Exactly solvable pieces for the spin-5/2 Heisenberg model on a 1/7-depleted honeycomb lattice, J = (1, 1, 1)

Spins 5/2 sit on an infinite honeycomb lattice with 1/7 of its sites removed. Its 2D cell has twelve sites (A1 to A6, B1 to B6), and B6(−1,0) is B6 shifted by (−1,0) cells. Each cell's 15 bonds form three symmetry classes:
class 1, J₁ = 1: A1–B1, A2–B2, A3–B3, A4–B4, A5–B6(−1,0), A6–B5 (making dimers)
class 2, J₂ = 1: A1–A2, A1–A6, A2–A3, A3–A4, A4–A5, A5–A6 (making hexagons)
class 3, J₃ = 1: B1–B4(1,−1), B2–B6, B3–B5(0,1) (making dimers)
H = Σ J Sᵢ·Sⱼ counts each bond once, with ħ = 1. Bound the ground-state energy per site, e.

Decimal bounds are rounded outwards (lower ones down, upper ones up). Gaps and percentages come from the printed numbers.

Let cₖ be the mean of ⟨S·S⟩ over class k. The classes have 1/2, 1/2 and 1/4 bonds per site, so e = (1/2)c₁ + (1/2)c₂ + (1/4)c₃. An operator inequality on a small piece, averaged over its symmetry copies, constrains c₁, c₂ and c₃ in any state. Minimizing e under such constraints gives a lower bound. A piece's sites are numbered as listed, and a sum of spins shares its letter with its quantum number.

Single bonds allow −35/4 ≤ c₁, c₂, c₃ ≤ 25/4, so e ≥ −175/16, with the optimum c = (−35/4, −35/4, −35/4).

Stars.
(a) On the two-arm star {B1, A1, B4(1,−1)}, K = S₂+S₃ and T = S₁+K give S₁·K = (1/2)T(T+1) − (1/2)K(K+1) − 35/8, with minimum −15 at (K, T) = (5, 5/2) (next −25/2 at (4, 3/2), then −23/2 at (5, 7/2)). Its bonds 1–2 (class 1) and 1–3 (class 3) give c₁ + c₃ ≥ −15, which the last optimum's −35/2 violates.
(b) On the three-arm star {A1, A2, A6, B1}, K = S₂+S₃+S₄ and T = S₁+K give S₁·K = (1/2)T(T+1) − (1/2)K(K+1) − 35/8, with minimum −85/4 at (K, T) = (15/2, 5) (next −75/4 at (13/2, 4), then −65/4 at (11/2, 3)). Its bonds 1–4 (class 1) and 1–2, 1–3 (class 2) give c₁ + 2c₂ ≥ −85/4, which the last optimum's −105/4 violates.
By (a) and (b), e = (1/4)(c₁ + c₃) + (1/4)(c₁ + 2c₂) ≥ −15/4 − 85/16 = −145/16, now at c = (−35/4, −25/4, −25/4).

Trial states give upper bounds.
Put A2, A4, A6, B1, B3 and B6 down and A1, A3, A5, B2, B4 and B5 up in every cell. Then 6 of 6, 6 of 6 and 3 of 3 bonds are antiparallel, so c = (−25/4, −25/4, −25/4) and e ≤ −125/16 = −7.8125.
On each antiparallel bond, with i up and j down, now apply exp(−2iθ SˣᵢSʸⱼ), and write s = sin θ, u = cos θ. These gates commute, and a partner of spin S shortens a site's mean spin by u^(2S). Summing 2S over a site's partners gives m = 15 (A1, A2, A3, A4, A5, A6) and 10 (B1, B2, B3, B4, B5, B6). With g = uᵐ⁻¹, a gated bond's ⟨S·S⟩ is multiplied by gᵢgⱼ + s(gᵢ + gⱼ):
  c₁ = −(25/4)u²³ − (25/4)su⁹ − (25/4)su¹⁴
  c₂ = −(25/4)u²⁸ − (25/2)su¹⁴
  c₃ = −(25/4)u¹⁸ − (25/2)su⁹
At s = 0.08, c ≈ (−6.76893, −6.66876, −6.87060) and e ≤ −8.4364.

Each row keeps the pieces above it, except in the last column. Gaps run from the exact fractions above to the −8.4364 of the gated state, relative to its magnitude.
pieces added | inequalities kept for these pieces (the strongest for each left side) | e ≥ | gap | e ≥ from these and single bonds
single bonds | 6 | −10.9375 | 30% | −10.9375
stars | 4 | −9.0625 | 7.4% | −9.0625
Of the inequalities kept in all rows together, two aren't printed above, as no bound in the table needs them.

So −9.0625 ≤ e ≤ −8.4364. The gated state leaves slack 1.3605 in (a) and 1.1436 in (b). Multiplied by 1/4 and 1/4, that is 54% and 46% of the gap of 0.6261. With e ≤ −8.4364, the inequalities above force c₁ ≤ −3.747; c₂ ≤ −4.997; c₃ ≤ −3.745.

Varying J₂ alone needs no new inequality. The bound is then a broken line:
J₂ | optimal c | e ≥
0 to 1 | (−35/4, −25/4, −25/4) | −95/16 − (25/8)J₂
1 to 2 | (−25/4, −15/2, −35/4) | −85/16 − (15/4)J₂